The shared proton in CNHNC⁻

In CNHNC⁻, let x be the part of the nuclei's displacement that changes sign when the proton moves from one N to the other, and y the accompanying part that does not, in mass-weighted units of 0.300 and 0.667 √u Å. In cm⁻¹, on the whole plane,

H = −188 ∂²/∂x² − 37.9 ∂²/∂y² + V(x) + 1570(y − x²)², V = −63.9x² + 379.8x⁴.

The surface was fitted to MP2/def2-TZVPPD energies near the valley, for |x| ≤ 1.25 (rms error 20 cm⁻¹); the rounded numbers define H. With other modes frozen and an approximate barrier, its splittings can be far from the molecule's. Bound the lowest levels that are even and odd in x, E₀ and E₁, and δ = E₁ − E₀. All claims are about this model, not about experiment.

Bounds, including intermediate ones, derived ones and any figure marked "at least", are rounded outwards (lower ones down, upper ones up). Percentages and values of δ come from the printed numbers.

The valley y = x² has minima of −2.7 at x = ±0.290. At each x, the motion in y is an oscillator with ground energy √(37.9·1570) ≥ 243.932. Replacing it by that number lowers H (Brattsev and Epstein's form of the Born–Oppenheimer bound). The remaining −188 d²/dx² + V has certified levels above 233.323 and 856.826, so E₀ and E₁ are at least 477.255 and 1100.758.

The same oscillator state, f(x)exp(−a(y − x²)²/2) with a = √(1570/37.9), gives Born and Huang's upper bounds. Its dependence on x adds 2·188·ax² ≤ 2420.1x² to V, and the levels are at most 930.668 and 2342.849. Holding the Gaussian at y = 0.19 instead turns V into 56.677 − 660.5x² + 1949.8x⁴, and gives 617.001 and 1571.512.

For a convergent lower bound, set aside 0.1 of the spring as a fixed oscillator:

1570(y − x²)² = 157(y − 0.19)² + 1413S² − (157/0.9)(x² − 0.19)², S = y − 0.19 − (x² − 0.19)/0.9.

V plus the negative term is about −46211.3 + 6163.06x² + 205.356(x² − 15)². So H is two oscillators, with quanta 2152.8 and 154.28, plus squares. Bazley and Fox's S² ≥ SPS, with P the projector on products of N states in x, of one parity, and L in y, and the like for the other square, leaves a finite matrix. The upper ends are Ritz values in (N + 1) × (L + 1) states. Past 8 × 6, each row is the tightest on E₀ of three sizes tried.

N × L | E₀ | E₁ | δ | time
3 × 2 | [−31839, 645] | [−29688, 1440] | [−30333, 33279] | 20 ms
4 × 3 | [−27384, 637] | [−25235, 1402] | [−25872, 28786] | 30 ms
6 × 4 | [−18637, 612] | [−16491, 1393] | [−17103, 20030] | 30 ms
8 × 6 | [−9750, 602] | [−7608, 1382] | [−8210, 11132] | 50 ms
11 × 8 | [595.5, 599.4] | [1374.7, 1378.4] | [775.3, 782.9] | 70 ms
11 × 14 | [598.254, 598.325] | [1377.508, 1377.546] | [779.18, 779.30] | 200 ms
11 × 24 | [598.303307, 598.303407] | [1377.53527, 1377.53531] | [779.23186, 779.23201] | 400 ms

This passes the adiabatic lower bound at 11 × 8. Relative to the zero-point energy 601, that bound is off by 20%, Born and Huang's by 55% and the fixed Gaussian's by 3.1%. For this model of CNHNC⁻, the best bounds above give 779.23186 ≤ δ ≤ 779.23201. Differences of one-sided bounds are not bounds: the valley alone gives δ ≈ 623.503 (too low), Born and Huang's state gives δ ≈ 1412.181 (too high) and the fixed Gaussian gives δ ≈ 954.511 (too high). E₀ lies above the saddle's energy plus the zero-point energy in y, by at least 350.

Gaps and ratios use the printed bounds unless stated. Intermediate decimals and uncertified values are each rounded from full precision.